Combining N-representability conditions on a budget: 6 electrons in 6 orbitals of the molecule C=C=NOC with its C1–C2 bond stretched to 1.55 Å

The molecule C₃H₅NO (SMILES C=C=NOC, with its heavy atoms numbered from the left), with its C1–C2 bond stretched from 1.30 to 1.55 Å. Its heavy atoms lie in the xy plane. Bond lengths in Å: C2–N 1.22. We keep 6 electrons in 6 localized RHF/6-31G orbitals, and freeze the other 32. Filled in the mean field: 1 = sp(N), 2 = πz(C2–N), 3 = π(C1–C2). Empty: 4 = π*(C1–C2), 5 = πz*(C2–N), 6 = σ*(C1–C2).

H = Σ h_pq E_pq + ½ Σ (pq|rs)(E_pq E_rs − δ_qr E_ps), where E_pq = a_p†a_q + b_p†b_q, and a and b annihilate up and down electrons. Our bounds are for this finite model, defined by these rounded integrals, with h_pq = h_qp, (pq|rs) = (qp|rs) = (rs|pq) and all others zero. Repulsion integrals under 3 were replaced by their mean field. All energies are in millihartree.
h11 = −2753, h22 = −2582, h33 = −1866, h44 = −1861, h55 = −2200, h66 = −1526, h13 = 156, h14 = 147, h16 = 21, h25 = 191, h34 = 299, h36 = 3, h46 = 18
(11|11) = 735, (11|22) = 496, (11|33) = 244, (11|44) = 330, (11|55) = 479, (11|66) = 250, (22|22) = 522, (22|33) = 300, (22|44) = 373, (22|55) = 515, (22|66) = 335, (33|33) = 425, (33|44) = 426, (33|55) = 331, (33|66) = 474, (44|44) = 472, (44|55) = 407, (44|66) = 487, (55|55) = 538, (55|66) = 391, (66|66) = 654
(12|12) = 40, (13|13) = 10, (14|14) = 53, (15|15) = 38, (16|16) = 3, (23|23) = 6, (24|24) = 10, (25|25) = 158, (26|26) = 11, (34|34) = 131, (35|35) = 7, (36|36) = 27, (45|45) = 14, (46|46) = 39, (56|56) = 24
(11|13) = −14, (11|14) = −132, (11|16) = −13, (11|25) = −153, (11|34) = −68, (11|46) = −6, (22|13) = −28, (22|14) = −39, (22|16) = −8, (22|25) = −52, (22|34) = −93, (22|46) = −5, (33|14) = 46, (33|16) = 4, (33|25) = 68, (33|34) = 17, (33|36) = −3, (44|13) = −14, (44|14) = 32, (44|25) = 62, (44|34) = −35, (44|46) = −3, (55|13) = −28, (55|14) = −27, (55|16) = −7, (55|25) = −14, (55|34) = −100, (55|46) = −4, (66|14) = 57, (66|16) = 7, (66|25) = 105, (66|34) = 16, (66|36) = −3
(12|15) = −36, (12|24) = −5, (12|35) = −3, (12|45) = 12, (13|25) = −9, (13|34) = 34, (14|16) = 4, (14|25) = 65, (14|34) = 5, (14|46) = 3, (15|24) = 10, (15|45) = −6, (15|56) = 4, (16|25) = 5, (16|34) = 5, (16|46) = 8, (23|24) = −6, (23|35) = 6, (23|45) = −7, (24|35) = −7, (24|45) = 7, (25|34) = −24, (26|56) = 16, (34|46) = 3, (35|45) = −9

What is the best lower bound on the energy E of the lowest singlet that we can find, if the conditions that we add to P, Q and G may cost 1200 in all? The variational 2-RDM (two-electron reduced density matrix) lower bound, or bootstrap, is a semidefinite program. Its unknowns are the one- and two-body moments (expectation values), and it minimizes ⟨H⟩ under conditions that the true state meets. The moments that it finds, the minimizer, need not be those of any state. They can be taken real, and averaged over spin rotations and the changes of orbitals' signs that leave H unchanged. We start with the sum rules ⟨N⟩ = 6, ⟨E_pq N⟩ = 6⟨E_pq⟩ and ⟨S²⟩ = 0, and with ⟨O†O⟩ ≥ 0 for every O that removes two electrons (the P condition), adds two (Q) or moves one (G).

For orbital 1, say, α1 = a1†a1, β1 = b1†b1, α1′ = 1 − α1, n1 = E11, m1 = 2 − n1, S1 is its spin, and z1, s1 and d1 project on zero, single and double occupation. A configuration lists the number of electrons in each orbital. The upper bound comes from a trial state, here the lowest singlet eigenvector, at −8742.793. Its main configurations, with their weights rounded down, are 222000 91.5%, 220200 4.0%, 202020 2.5%, 112110 0.81%, 121200 0.18%, 211110 0.13%. Numbers are computed in floating point unless they are called proved. Proved bounds are rounded outwards. Unproved energies and gains can be off by 1 in their last digit, as we round them so that they add up. Working uses the printed numbers, an expectation value given without working uses the unrounded moments, and a 0 may be a small number rounded.

P, Q and G give −8745.436, which leaves a gap of 2.643. We show a few of the moments, rounded, in units of 10⁻⁴. We mostly pick ones that differ a lot from the trial state's, or that a test below depends on.
moment | meaning | trial state | minimizer
m1m3 | holes in sp(N) times holes in π(C1–C2) | 24 | 99
m1n5 | holes in sp(N) times electrons in πz*(C2–N) | 128 | 173
m2n5 | holes in πz(C2–N) times electrons in πz*(C2–N) | 1193 | 1291
m3n5 | holes in π(C1–C2) times electrons in πz*(C2–N) | 72 | 170
n4n5 | electrons in π*(C1–C2) times electrons in πz*(C2–N) | 167 | 275
E41² | a pair from sp(N) to π*(C1–C2) | −680 | −919
E52² | a pair from πz(C2–N) to πz*(C2–N) | −3207 | −3310
Against the trial state, the minimizer changes the terms of H that move no electrons by +4.00. Among the others, it saves most on moving a pair from πz(C2–N) to πz*(C2–N) (−1.63), then a pair from sp(N) to π*(C1–C2) (−1.27), then two electrons from πz(C2–N) and π(C1–C2) to π*(C1–C2) and πz*(C2–N) (−1.00).
With K = n4 + n5 + n6 electrons excited, ⟨K(K − 1)⟩/⟨K⟩ would be 1 for double excitations alone. It is 1.07 in the trial state and 1.23 in the minimizer, whose excitations come in larger bunches.

Erdahl's T1 condition is ⟨O†O + OO†⟩ ≥ 0 for any sum O of products of three annihilators. The three-body terms cancel. T2 is like T1, but for products of a creator followed by two annihilators. The negative eigenvalues of the whole T1 matrix, over spin orbitals, add up to −674 in those units, with most weight on products of the orbitals 345 (11%), 234 (10%), 125 (9%) and 235 (8%). Those of T2 add up to −3713, led by 4†25 (5%), 5†34 (5%), 3†14 (5%) and 2†34 (5%).

To find the numbered tests, we scan thousands of simple inequalities at the minimizer, and pick a few that it breaks, favouring short ones with a large estimated gain.

(1) An odd number of electrons in πz(C2–N), π*(C1–C2) and πz*(C2–N) leaves a net spin. With Y = m2 + n4 − n5 − 1 and T = S2 + S4 + S5, Y + 2Tz is odd, so its square is at least 1, and averaging over rotations gives 3Y² + 4T² ≥ 3.
⟨Y²⟩ = ⟨1 − m2 − n4 + 3 n5 + 2 z2 + 2 d4 + 2 d5 + 2 m2n4 − 2 m2n5 − 2 n4n5⟩ = 10000 − 683 − 1041 + 3(711) + 2(289) + 2(465) + 2(316) + 2(183) − 2(1291) − 2(275) = 9783
⟨T²⟩ = ⟨¾ s2 + ¾ s4 + ¾ s5 + 2 S2·S4 + 2 S2·S5 + 2 S4·S5⟩ = ¾(106) + ¾(111) + ¾(79) + 2(12) + 2(−57) + 2(−25) = 82
⟨3Y² + 4T² − 3⟩ = 3(9783) + 4(82) − 30000 = −323, which is impossible. The trial state gives 198.

(2) This tests the amplitude for moving two electrons from πz(C2–N) and π*(C1–C2) to π(C1–C2) and πz*(C2–N) with the T2 operators u = a4†a2a5, v = b3†a2b2 and w = b4†a2b5, writing (u,v) for ⟨u†v + vu†⟩.
(u,u) = ⟨α2α4′α5 + α2′α4α5′⟩ = ⟨½ n5 + ¼ m2n4 − ¼ m2n5 − ¼ n4n5 − ⅓ S2·S4 + ⅓ S2·S5 − ⅓ S4·S5⟩ = ½(711) + ¼(183) − ¼(1291) − ¼(275) − ⅓(12) + ⅓(−57) − ⅓(−25) ≈ −4.9, which is already impossible
(v,v) = ⟨α2β2β3′ + α2′β2′β3⟩ = ⟨½ m3 + z2 − ½ m2m3⟩ = ½(905) + 289 − ½(125) = 679
(w,w) = ⟨α2β4′β5 + α2′β4β5′⟩ = ⟨½ n5 + ¼ m2n4 − ¼ m2n5 − ¼ n4n5 + ⅓ S2·S4 − ⅓ S2·S5 − ⅓ S4·S5⟩ = ½(711) + ¼(183) − ¼(1291) − ¼(275) + ⅓(12) − ⅓(−57) − ⅓(−25) ≈ 41
(u,v) = ⟨a5†b3†b2a4⟩ = ⟨⅓ E32E54 + ⅙ E52E34⟩ = ⅓(437) + ⅙(−140) ≈ 122
(u,w) = ⟨a4†b5†b4a5⟩ = ⟨−⅔ S4·S5⟩ = −⅔(−25) ≈ 16.7
(v,w) = ⟨b3†b5†b4b2⟩ = ⟨⅙ E32E54 − ⅙ E52E34⟩ = ⅙(437) − ⅙(−140) ≈ 96
For O = 8u − v − w, (O,O) = 64(−4.9) + 679 + 41 − 16(122) − 16(16.7) + 2(96) ≈ −1621, which is impossible. The trial state gives 719.

(3) This tests the amplitude for moving an electron from sp(N) to π(C1–C2) with the T1 operators u = b1a2a5, v = a1a2b5 and w = b2a3a5.
(u,u) = ⟨β1α2α5 + β1′α2′α5′⟩ = ⟨½ n5 + ¼ m1m2 − ¼ m1n5 − ¼ m2n5 − ⅓ S1·S2 − ⅓ S1·S5 + ⅓ S2·S5⟩ = ½(711) + ¼(107) − ¼(173) − ¼(1291) − ⅓(−23) − ⅓(18) + ⅓(−57) ≈ −1.1, which is already impossible
(v,v) = ⟨α1α2β5 + α1′α2′β5′⟩ = ⟨½ n5 + ¼ m1m2 − ¼ m1n5 − ¼ m2n5 + ⅓ S1·S2 − ⅓ S1·S5 − ⅓ S2·S5⟩ = ½(711) + ¼(107) − ¼(173) − ¼(1291) + ⅓(−23) − ⅓(18) − ⅓(−57) ≈ 21.6
(w,w) = ⟨β2α3α5 + β2′α3′α5′⟩ = ⟨½ n5 + ¼ m2m3 − ¼ m2n5 − ¼ m3n5 − ⅓ S2·S3 − ⅓ S2·S5 + ⅓ S3·S5⟩ = ½(711) + ¼(125) − ¼(1291) − ¼(170) − ⅓(−13) − ⅓(−57) + ⅓(4) ≈ 46
(u,v) = ⟨−a1†b5†b1a5⟩ = ⟨⅔ S1·S5⟩ = ⅔(18) = 12
(u,w) = ⟨a3†b2†b1a2⟩ = ⟨−⅙ E31m2 + ⅓ E32E21⟩ = −⅙(23) + ⅓(−62) = −24.5
(v,w) = 0
For O = 3u − v + w, (O,O) = 9(−1.1) + 21.6 + 46 − 6(12) + 6(−24.5) − 2(0) ≈ −161, which is impossible. The trial state gives 24.8.

(4) This tests the amplitude for moving two electrons from πz(C2–N) and π*(C1–C2) to π(C1–C2) and πz*(C2–N) with the T2 operators u = a4†a2a5, v = b2†b1a2 and w = b3†a2b2.
(u,u) = ⟨α2α4′α5 + α2′α4α5′⟩ = ⟨½ n5 + ¼ m2n4 − ¼ m2n5 − ¼ n4n5 − ⅓ S2·S4 + ⅓ S2·S5 − ⅓ S4·S5⟩ = ½(711) + ¼(183) − ¼(1291) − ¼(275) − ⅓(12) + ⅓(−57) − ⅓(−25) ≈ −4.9, which is already impossible
(v,v) = ⟨β1α2β2′ + β1′α2′β2⟩ = ⟨½ m2 − z2 − ⅔ S1·S2⟩ = ½(683) − 289 − ⅔(−23) ≈ 68
(w,w) = ⟨α2β2β3′ + α2′β2′β3⟩ = ⟨½ m3 + z2 − ½ m2m3⟩ = ½(905) + 289 − ½(125) = 679
(u,v) = ⟨−a5†b2†b1a4⟩ = ⟨−⅓ E21E54 − ⅙ E51E24⟩ = −⅓(−36) − ⅙(−36) = 18
(u,w) = ⟨a5†b3†b2a4⟩ = ⟨⅓ E32E54 + ⅙ E52E34⟩ = ⅓(437) + ⅙(−140) ≈ 122
(v,w) = 0
For O = 7u − v − w, (O,O) = 49(−4.9) + 68 + 679 − 14(18) − 14(122) + 2(0) ≈ −1453, which is impossible. The trial state gives 518.

T2′ extends T2 by letting each of its two squares add its own single annihilators, on any of the same orbitals, to O. Braces limit O to some orbitals. Three sets in braces give the orbitals for each of O's three factors.
A condition's cost is its number of Lagrange multipliers: one for an equation or inequality, and r(r + 1)/2 for each spin block with r rows, which makes 2034 for P, Q and G. Its least eigenvalue is that of its matrix at the current minimizer, in the moments' units, with a row for each distinct product of operators. Its gain is the rise in the bound when we add it and solve again.
These are the candidates, each tried on its own. Some come from the tests. The others are of types drawn at random, with any orbitals picked from many choices for a large estimated gain, at this minimizer or at the one with another candidate added.
condition | cost | least eigenvalue | gain
(a) (1) for every choice of orbitals | 60 | – | 0.133
(b) T2′ on {1,6} | 81 | −2.1 | 0.020
(c) T1 on {1,2,3,5} | 220 | −20 | 0.443
(d) T1 on {1,3,4,6} | 220 | −23 | 0.577
(e) T1 on {1,3,4,5} | 220 | −21 | 0.233
(f) T2′ on {3,4,5}†{2}{2,4,5} | 297 | −37 | 0.541
(g) T1 on {3,4}{1,3,5,6}{1,4,5,6} | 573 | −23 | 0.594
(h) T1 on {1,3,5}{2,4,5}{1,2,3,4} | 721 | −41 | 1.011

Do the gains add? We try some pairs.
conditions | cost | sum of their gains | gain together
(a) and (b) | 141 | 0.153 | 0.138
(a) and (c) | 280 | 0.576 | 0.444
(a) and (d) | 280 | 0.710 | 0.577
(b) and (d) | 301 | 0.597 | 0.585
(c) and (e) | 440 | 0.676 | 0.570
(c) and (h) | 941 | 1.454 | 1.011
(d) and (f) | 517 | 1.118 | 0.835
(d) and (g) | 793 | 1.171 | 0.600
(e) and (f) | 517 | 0.774 | 0.650
(e) and (h) | 941 | 1.244 | 1.087
(f) and (g) | 870 | 1.135 | 0.842
(g) and (h) | 1294 | 1.605 | 1.188
Of these pairs, (d) and (g) overlap most, by 0.571. No pair gains much more than its parts.

These are all the combinations that fit the budget and leave no room for another candidate.
conditions | cost | sum of their gains | gain together
(a), (b), (c), (d), (e) and (f) | 1098 | 1.947 | 0.886
(a), (b), (c), (d) and (g) | 1154 | 1.767 | 0.771
(a), (b), (c), (e) and (g) | 1154 | 1.423 | 0.769
(a), (b), (c) and (h) | 1082 | 1.607 | 1.040
(a), (b), (d), (e) and (g) | 1154 | 1.557 | 0.621
(a), (b), (d) and (h) | 1082 | 1.741 | 1.200
(a), (b), (e) and (h) | 1082 | 1.397 | 1.116
(a), (b), (f) and (g) | 1011 | 1.288 | 0.850
(a), (b), (f) and (h) | 1159 | 1.705 | 1.095
(a), (c), (f) and (g) | 1150 | 1.711 | 0.870
(a), (d), (f) and (g) | 1150 | 1.845 | 0.848
(a), (e), (f) and (g) | 1150 | 1.501 | 0.844
(b), (c), (f) and (g) | 1171 | 1.598 | 0.878
(b), (d), (f) and (g) | 1171 | 1.732 | 0.857
(b), (e), (f) and (g) | 1171 | 1.388 | 0.853
(c), (d) and (h) | 1161 | 2.031 | 1.183
(c), (e) and (h) | 1161 | 1.687 | 1.087
(d), (e) and (h) | 1161 | 1.821 | 1.189
We keep (a), (b), (d) and (h). Adding up the separate gains would have chosen (c), (d) and (h), and lost 0.017.

The gap is now 1.443. What is still wrong with the minimizer? The unit is now 10⁻⁵.
moment | meaning | trial state | minimizer
d6 | σ*(C1–C2) doubly occupied | 29 | 47
n5 | electrons in πz*(C2–N) | 6638 | 6994
m1n4 | holes in sp(N) times electrons in π*(C1–C2) | 1958 | 2408
E52² | a pair from πz(C2–N) to πz*(C2–N) | −32073 | −32683
E51E65 | electrons from sp(N) to πz*(C2–N) and from πz*(C2–N) to σ*(C1–C2) | 13 | −157
Against the trial state, the minimizer changes the terms of H that move no electrons by +2.85. Among the others, it saves most on moving a pair from πz(C2–N) to πz*(C2–N) (−0.96), then two electrons from sp(N) and πz(C2–N) to π*(C1–C2) and πz*(C2–N) (−0.90), then a pair from sp(N) to π*(C1–C2) (−0.84).

The negative eigenvalues of T1 add up to −687, led by 144 (18%), 145 (13%), 234 (7%) and 156 (6%). Those of T2 add up to −7478, led by 3†14 (5%), 4†24 (5%), 4†45 (5%) and 2†15 (5%).

(5) This tests the amplitude for moving an electron from sp(N) to σ*(C1–C2) with the T2 operators u = b6†a1a6, v = b4†a4a6 and w = b5†a5a6.
(u,u) = ⟨α1α6β6′ + α1′α6′β6⟩ = ⟨½ n6 − d6 + ⅔ S1·S6⟩ = ½(114) − 47 + ⅔(−14) ≈ 0.7
(v,v) = ⟨α4β4′α6 + α4′β4α6′⟩ = ⟨½ n4 − d4 + ⅔ S4·S6⟩ = ½(10381) − 4624 + ⅔(−5) ≈ 563
(w,w) = ⟨α5β5′α6 + α5′β5α6′⟩ = ⟨½ n5 − d5 + ⅔ S5·S6⟩ = ½(6994) − 2988 + ⅔(7) ≈ 514
(u,v) = ⟨−a4†b6†b4a1⟩ = ⟨−⅙ E61n4 − ⅓ E41E64⟩ = −⅙(260) − ⅓(−156) ≈ 8.7
(u,w) = ⟨−a5†b6†b5a1⟩ = ⟨−⅙ E61n5 − ⅓ E51E65⟩ = −⅙(63) − ⅓(−157) ≈ 42
(v,w) = ⟨−a4†b5†b4a5⟩ = ⟨⅔ S4·S5⟩ = ⅔(−297) = −198
For O = 15u − v − w, (O,O) = 225(0.7) + 563 + 514 − 30(8.7) − 30(42) + 2(−198) = −682.5, which is impossible. The trial state gives 883.

Leaving out each addition in turn would lose 0.000, 0.017, 0.160 and 0.615. So (1) for every choice of orbitals could now be dropped. For comparison, P, Q and G would leave 1.068 with all of T1 at a cost of 2695, or 0.097 with all of T2′ at a cost of 30201.

For the conditions that we kept, the Lagrange multipliers write H as a constant plus terms with nonnegative expectation values (a sum-of-squares certificate, too long to print). Rounding them and the trial state, checking in exact arithmetic and rounding the result outwards proves −8744.236 ≤ E ≤ −8742.793.
Evaluating the certificate in the trial state shows where the remaining gap is, rounded so as to add up: 0.060 in P, 0.222 in Q, 0.719 in G, 0.006 in T2′ on {1,6}, 0.161 in T1 on {1,3,4,6} and 0.275 in T1 on {1,3,5}{2,4,5}{1,2,3,4}. The other condition has under 0.001.